A two-dimensional exciton on an ionized donor in a cavity of radius 2.5: a lower bound from the local energy, built term by term

Particles 1 and 2 move in the xy plane with masses 1 and 2 and charges −1 and 1, around a fixed particle 3 of charge 1. The distances of 1 and 2 from 3 are a and b, and from each other u. Throughout, ∇² stands for Σ∇ᵢ²/mᵢ and ∇f·∇g for Σ∇ᵢf·∇ᵢg/mᵢ, summed over the moving particles. A hard wall confines them to a ≤ 2.5 and b ≤ 2.5. E is the ground-state energy. In units with ħ = 1, in which the Coulomb energy of unit charges at unit distance is 1,
  H = −∇²/2 + V, with V = −1/a + 1/b − 1/u.
A large variational calculation gives E ≈ −1.9658 (computed). The task is to prove a lower bound without a basis set.

The configurations are |a − b| ≤ u ≤ a + b, with a ≤ 2.5 and b ≤ 2.5. The cosines of the triangle's angles at 1, 2 and 3 are c₁ = (a² + u² − b²)/(2au), c₂ = (b² + u² − a²)/(2bu) and c = (a² + b² − u²)/(2ab). The lowest state is unique and has no nodes, so it is a function of a, b and u. With Δ = ∇²,
  |∇a|² = 1, |∇b|² = 1/2, |∇u|² = 3/2, ∇a·∇b = 0, ∇a·∇u = c₁, ∇b·∇u = c₂/2, Δa = 1/a, Δb = 1/(2b), Δu = 3/(2u).

The local energy of φ = exp(−S) is
  W = Hφ/φ = V + ΔS/2 − |∇S|²/2.
For any state ψ of this form, integration by parts gives ⟨ψ|H − W|ψ⟩ = ∫|∇ψ − ψ∇φ/φ|²/2 ≥ 0, so E ≥ inf W (Barta's inequality). Here S must be finite inside the region. It may have cusps, but no kink across a surface, which would add a delta function to W. W is concave in the coefficients of S, so optimizing them is a convex problem with one constraint for each configuration, and only a few constraints are active. Adding a multiple of f to S changes W at the rate Δf/2 − ∇S·∇f. It can raise the best bound by at most its coefficient times the sum of these rates, weighted by the active constraints' Lagrange multipliers. Limits are for ε → 0⁺. Where W diverges, the constraint is that its leading coefficient is not negative, and the rates are those of that coefficient. The rates use the printed coefficients. Multipliers and optimized values are only computed. The multipliers add up to 1, apart from those where W diverges, and negligible ones are left out. “Proved” means that W ≥ the bound, with its denominators cleared, was verified rigorously for all configurations by Bernstein subdivision. Proved bounds are rounded down, and the gaps and their percentages come from the bounds and E as printed.

Start with S = αa + βb + γu + δ ln(6.25 − a²) + η ln(6.25 − b²), for which
  W = (α − 2)/(2a) + (β + 4)/(4b) + (3γ − 4)/(4u) − 3γ²/4 − 2δ/(6.25 − a²) − 2δa²/(6.25 − a²)² − η/(6.25 − b²) − ηb²/(6.25 − b²)² − (α − 2δa/(6.25 − a²))²/2 − (β − 2ηb/(6.25 − b²))²/4 − γc₁(α − 2δa/(6.25 − a²)) − γc₂(β − 2ηb/(6.25 − b²))/2.
With η = −0.7, δ = 0, γ = 1.34, β = −0.6 and α = 2, E ≥ −5.4 is proved, which leaves a gap of 3.4 to the computed E.
At the optimum, the active constraints are:
  (1) a = 1.96, b = 2.01, u = 3.97 (in line on opposite sides of 3): multiplier 0.52
  (2) a = 2, b = 1.2, u = 0.8 (in line on the same side of 3): multiplier 0.48
  (3) a = 2.5 − ε, b = 2 − ε, u = 1 (particle 1 at the wall, 22° apart as seen from 3): ε²W → −δ²/2 − δ/2, multiplier 6.7
  (4) a = ε, b = 2 + ε, u = 2 (particle 1 at 3, in line on the same side of 3): εW → α/2 − 1, multiplier 6.2
  (5) a = 2, b = 2, u = ε (particles 1 and 2 together): εW → 3γ/4 − 1, multiplier 4.9
Constraint (1) lies on b = a + ℓ, u = 2a + ℓ for some ℓ, where
  W = (α − 2)/(2a) − 8δ/(25 − 4a²) − 32δa²/(25 − 4a²)² + (3γ − 4)/(4(2a + ℓ)) − 4η/((5 + 2a + 2ℓ)(5 − 2a − 2ℓ)) − 16η(a + ℓ)²/((5 + 2a + 2ℓ)²(5 − 2a − 2ℓ)²) + (β + 4)/(4(a + ℓ)) − (α + γ − 8δa/(25 − 4a²))²/2 − (β + γ − 8η(a + ℓ)/((5 + 2a + 2ℓ)(5 − 2a − 2ℓ)))²/4.

Each new term comes from a scan of simple ones, with constants sized from the variational wave function. Every candidate in turn is added, with all the coefficients roughly optimized, and one is picked by how much of the gap it closes, with a penalty for a long Δf. The other candidates shown are sampled afterwards, favouring those that gain, but leaving out any that beat it or nearly tie. Pairs of the candidates shown are tried too, though some may be skipped. A pair is kept only if it looks clearly better than those tried that include the term picked and have no tiny coefficient. The search also tries dropping a term that it added earlier, or changing any constant in it. These tries are reported only when they are adopted.

Round 1. About 200 candidates are tried for a term ζf, including these:
  f = u³, Δf = 27u/2.
  f = ln(3 + a² + b² + u²), Δf = 6(6 + a² + 2b²)/(3 + a² + b² + u²)².
  f = bu, Δf = 3b/(2u) + u/(2b) + c₂.
  f = ln(5 + a² + u²), Δf = 2(25 + a² + 2b²)/(5 + a² + u²)².
  f = u²/(10 + a + b + u), Δf = 6/(10 + a + b + u) − u²/(a(10 + a + b + u)²) − u²/(2b(10 + a + b + u)²) − u(15 + 8c₁ + 4c₂)/(2(10 + a + b + u)²) + 2u²(3 + 2c₁ + c₂)/(10 + a + b + u)³.
With all the coefficients optimized again:
  f | rates at (1), (2), (3), (4), (5) | weighted sum | best ζ | bound
  u³ | −180, −2.5, 0, 0, 0 | −95 | −0.093 | −4.6
  ln(3 + a² + b² + u²) | −1.9, −1.5, 0, 0, 0 | −1.7 | −2.4 | −3.9
  bu | −11.4, −3.53, 0, 0, 1.5 | −0.27 | no gain (meaning under about 1% of what is left to gain)
  ln(5 + a² + u²) | −1.9, −1.7, 0, 0, 0 | −1.8 | −4.1 | −3.6
  u²/(10 + a + b + u) | −1.4, −0.26, 0, −0.010, 0 | −0.91 | −2.4 | −4.7
Keep ln(5 + a² + u²), so that S = αa + βb + γu + δ ln(6.25 − a²) + η ln(6.25 − b²) + ζ ln(5 + a² + u²).
With ζ = −4, η = −0.8, δ = −0.5, γ = 1.5, β = 0.8 and α = 2.3, E ≥ −3.64 is proved, which leaves a gap of 1.7.
At the optimum, the active constraints are:
  (1) a = 0.126, b = 0.476, u = 0.602 (in line on opposite sides of 3): multiplier 0.603
  (2) a = 0.679, b = 0.565, u = 0.114 (in line on the same side of 3): multiplier 0.38
  (3) a = 2.24, b = 2.28, u = 4.52 (in line on opposite sides of 3): multiplier 0.006
  (4) a = 1.87, b = 2.36, u = 0.49 (in line on the same side of 3): multiplier 0.006
  (5) a = 0.3, b = 1.8, u = 1.5 (in line on the same side of 3): multiplier 0.005

Round 2. About 200 candidates are tried for a term κf, including these:
  f = 1/(2 + a + b), Δf = −1/(a(2 + a + b)²) − 1/(2b(2 + a + b)²) + 3/(2 + a + b)³.
  f = au/(a + b + u), Δf = (a⁴ + 3a³b − 2a³u + 4a²b² − 4ab²u − 2b⁴ + 4b²u² + 2bu³)/(2abu(a + b + u)²).
  f = u², Δf = 6.
  f = b/(0.5 + a + u), Δf = 1/(2b(0.5 + a + u)) − b/(a(0.5 + a + u)²) − 3b/(2u(0.5 + a + u)²) − c₂/(0.5 + a + u)² + b(5 + 4c₁)/(0.5 + a + u)³.
  f = a², Δf = 4.
  f = ln(10 + a² + b² + u²), Δf = 6(20 + a² + 2b²)/(10 + a² + b² + u²)².
  f = (u − a)³/(1 + b)², Δf = −3(u − a)²/(a(1 + b)²) + 9(u − a)²/(2u(1 + b)²) + 3(5 − 4c₁)(u − a)/(1 + b)² − (u − a)³/(b(1 + b)³) − 6c₂(u − a)²/(1 + b)³ + 3(u − a)³/(1 + b)⁴.
With all the coefficients optimized again:
  f | rates at (1), (2), (3), (4), (5) | weighted sum | best κ | bound
  1/(2 + a + b) | −0.061, 0.18, 0.14, 0.097, 0.091 | 0.033 | 2.7 | −3.53
  au/(a + b + u) | 0.45, 1.6, −1.8, −0.82, −0.36 | 0.86 | 1.2 | −2.78
  u² | −1.2, 2.3, −52, −0.42, 7.0 | −0.13 | no gain
  b/(0.5 + a + u) | 0.95, 1.4, 0.13, −0.72, −0.77 | 1.1 | 0.97 | −3.03
  a² | 1.31, −1.75, −15.2, 1.19, 0.706 | 0.044 | no gain
  ln(10 + a² + b² + u²) | 0.015, 0.15, −2.0, −0.84, 0.32 | 0.051 | 5.0 | −3.43
  (u − a)³/(1 + b)² | −0.92, 2.1, −1.9, −3.3, 3.3 | 0.23 | 0.12 | −3.58
Keep au/(a + b + u), so that S = αa + βb + γu + δ ln(6.25 − a²) + η ln(6.25 − b²) + ζ ln(5 + a² + u²) + κau/(a + b + u).
With κ = 1.2, ζ = −2, η = −0.8, δ = −0.2, γ = 0.9, β = 0.5 and α = 1.69, E ≥ −2.81 is proved, which leaves a gap of 0.84.
At the optimum, the active constraints are:
  (1) a = 0.195, b = 0.67, u = 0.767 (113° apart as seen from 3): multiplier 0.718
  (2) a = 0.771, b = 0.663, u = 0.178 (11° apart as seen from 3): multiplier 0.24
  (3) a = 2.19, b = 2.19, u = 4.38 (in line on opposite sides of 3): multiplier 0.04
  (4) a = 2.04, b = 2.34, u = 0.3 (in line on the same side of 3): multiplier 0.002
  (5) a = ε, b = 1.62ε, u = 0.62ε (both at 3, in line on the same side of 3): the coefficient of 1/ε in W, multiplier 0.54
Constraint (3) lies on b = a, u = 2a, where
  W = (32α + 16β + 24γ + 13κ − 32)/(64a) − 4(2δ + η)/(25 − 4a²) − 16(2δ + η)a²/(25 − 4a²)² + 5ζ/(5 + 5a²) − 22ζa²/(5 + 5a²)² − (α + γ + 0.5κ − 8δa/(25 − 4a²) + 6ζa/(5 + 5a²))²/2 − (β + γ − 8ηa/(25 − 4a²) + 4ζa/(5 + 5a²))²/4.

Round 3. About 200 candidates are tried for a term νf, including these:
  f = au/(a + u), Δf = (3a⁴ + a³u − 4ab²u + 2au³ + 2u⁴)/(2au(a + u)³).
  f = u².
  f = b/(2 + a + u), Δf = 1/(2b(2 + a + u)) − b/(a(2 + a + u)²) − 3b/(2u(2 + a + u)²) − c₂/(2 + a + u)² + b(5 + 4c₁)/(2 + a + u)³.
  f = ln(1 + b² + u²), Δf = 2(4 + a² + 2b²)/(1 + b² + u²)².
  f = b²u², Δf = 6b² + 2u² + 4buc₂.
  f = a²/(10 + a + b + u), Δf = 4/(10 + a + b + u) − a²/(2b(10 + a + b + u)²) − 3a²/(2u(10 + a + b + u)²) − a(5 + 4c₁)/(10 + a + b + u)² + 2a²(3 + 2c₁ + c₂)/(10 + a + b + u)³.
With all the coefficients optimized again:
  f | rates at (1), (2), (3), (4), (5) | weighted sum | best ν | bound
  au/(a + u) | −0.42, 0.13, −1.7, −1.2, −0.20 | −0.45 | −0.95 | −2.54
  u² | −0.33, 2.1, −36, 1.0, 0 | −1.2 | −0.029 | −2.77
  b/(2 + a + u) | 0.063, 0.26, 0.043, −0.68, 0.077 | 0.15 | 2.1 | −2.63
  ln(1 + b² + u²) | −0.78, 1.9, −1.8, −2.2, 0 | −0.18 | −0.082 | −2.77
  b²u² | 1.0, 0.82, −270, 5.7, 0 | −9.9 | −0.0062 | −2.77
  a²/(10 + a + b + u) | 0.090, −0.13, −0.47, 0.22, 0 | 0.015 | 0.74 | −2.78
Keep au/(a + u), so that S = αa + βb + γu + δ ln(6.25 − a²) + η ln(6.25 − b²) + ζ ln(5 + a² + u²) + κau/(a + b + u) + νau/(a + u).
With ν = −0.9, κ = 2.7, ζ = −1.8, η = −0.9, δ = −0.07, γ = 0.89, β = 0.09 and α = 1.551, E ≥ −2.56 is proved, which leaves a gap of 0.59.

So far, S = 1.551a + 0.09b + 0.89u − 0.07 ln(6.25 − a²) − 0.9 ln(6.25 − b²) − 1.8 ln(5 + a² + u²) + 2.7au/(a + b + u) − 0.9au/(a + u)
gives E ≥ −2.56. The gap is 17% of the first one. Optimized, all the terms give −2.54, and leaving out one that was added earlier would give:
  without ln(5 + a² + u²): −4.3
  without au/(a + b + u): −3.16

The search went further. Those steps are left out, as each gained little or was not proved, but they did lead to a better bound. The best one proved is E ≥ −2.45, which leaves a gap of 0.48, and comes from
  S = 1.503a + 0.08b + 0.02u − 0.008 ln(6.25 − a²) − 0.5 ln(6.25 − b²) − 1.5 ln(5 + a² + u²) + 2.6au/(a + b + u) − 0.8au/(a + u) + 0.9 ln(1 + u) + 2 ln(10 + b² + u²).